Casimir bounds for Ni₄Cr₂ as an open chain of 6

Sites 1, 2, 5, 6 are Ni²⁺ (s = 1); sites 3, 4 are Cr³⁺ (s = 3/2). H = Σ J Sᵢ·Sⱼ over 5 bonds (model values, cm⁻¹):
J = 20 on 1–2, 5–6
J = 16 on 3–4
J = 12 on 2–3, 4–5
Bound E₀, the lowest of its 1296 energies, by splitting H into solvable pieces.

Bounds are rounded outwards (lower ones down, upper ones up). Gaps, the slack and its shares come from the printed numbers.

If H is a sum of pieces, E₀ is at least the sum of their lowest eigenvalues. S(A) sums the spins on the sites A, so S(A)² = Σ s(s+1) + 2Σ Sᵢ·Sⱼ. Two such spins of sizes a and b, coupled to c (written a ⊗ b → c), have S(A)·S(B) = [c(c+1) − a(a+1) − b(b+1)]/2. Images are under (1 6)(2 5)(3 4).

Minimizing each bond, E₀ ≥ −2×20×1×(1 + 1) − 2×12×1×(3/2 + 1) − 16×(3/2)×(3/2 + 1) = −200. That would need S₂·S(1,3) = −2 − 2.5 = −4.5, below its minimum −3.5.

A star is a site with some of its neighbours. A linear program shares the couplings among stars:
  4 S₂·S(1,3) ≥ −4×1×(5/2 + 1) = −14; likewise S₅·S(4,6)
  8 S₃·S(2,4) ≥ −8×(3/2)×(5/2 + 1) = −42; likewise S₄·S(3,5)
  16 S₁·S₂ ≥ −16×1×(1 + 1) = −32; likewise S₅·S₆
Pairs in several pieces get their full J: 16 + 4 = 20 on 1–2; 8 + 4 = 12 on 2–3; 2×8 = 16 on 3–4 (and pairs equivalent by symmetry). So E₀ ≥ −2×14 − 2×42 − 2×32 = −176.

Any state's mean energy bounds E₀ from above. A collinear state with 2, 4, 6 down satisfies every bond and gives −36 − 2×20 − 2×18 = −112. In a coupled state Sᵢ acts as gᵢS(A) (projection theorem), with g = 1 at first. Joining A to B adds the energy K times the product S(A)·S(B), where K = Σ J gᵢgⱼ over the bonds between them:
  Align S(1,3) to 5/2: g = 2/5 for s = 1 and 3/5 for s = 3/2.
  Align S(4,6) to 5/2: g = 2/5 for s = 1 and 3/5 for s = 3/2.
  S(1,3) with S₂, 5/2 ⊗ 1 → 3/2: product (3.75 − 8.75 − 2)/2 = −3.5, K = 20×(2/5) + 12×(3/5) = 15.2, energy −53.2; g scales by (8.75 − 3.5)/3.75 = 7/5 and −2/5.
  S(1,2,3) with S(4,6), 3/2 ⊗ 5/2 → 1: product (2 − 3.75 − 8.75)/2 = −5.25, K = 16×(3/5)×(21/25) = 8.064, energy −42.336; g scales by (3.75 − 5.25)/2 = −3/4 and 7/4.
  S(1,2,3,4,6) with S₅, 1 ⊗ 1 → 0: product (0 − 2 − 2)/2 = −2, K = 12×(21/20) + 20×(7/10) = 26.6, energy −53.2.
So E₀ ≤ −2×53.2 − 42.336 = −148.736, with S = 0.

method | certified E₀ | relative gap to −159.57
5 bonds | ≥ −200.00 | 25%
+ 4 stars | ≥ −176.00 | 10%
+ mixtures of S(A)², S(B)², S(A)·S(B) (<0.1 s) | ≥ −176.00 | 10%
SDP, ⟨O†O⟩ ≥ 0 for O linear in the spins (9 moments, <0.1 s) | ≥ −205.73 | 29%
SDP, O quadratic (75 moments, <0.1 s) | ≥ −160.36 | 0.50%
collinear | ≤ −112.00 | 30%
coupled | ≤ −148.73 | 6.8%
diagonalization (blocks ≤ 56, <0.1 s) | −159.58 to −159.57 | 0

Uncertified ⟨Sᵢ·Sⱼ⟩, averaged over images, in the ground state (coupled state in brackets): −1.76 (−1.40) on 1–2, −1.48 (−2.10) on 2–3, −3.36 (−2.65) on 3–4. The last split's slack, −159.57 + 176 = 16.43, divides among its pieces by how far their means in that state (from unrounded correlations) exceed their minima:
piece | mean | minimum | share with images
16 S₁·S₂ | −28.17 | −32 | 47%
8 S₃·S(2,4) | −38.66 | −42 | 41%
4 S₂·S(1,3) | −12.95 | −14 | 13%
Rounding makes the shares total 101%.

Diagonalization finds S = 0 for the ground state. It puts other total spins, led by 1, above −152.44, so at least 7.13 cm⁻¹ higher.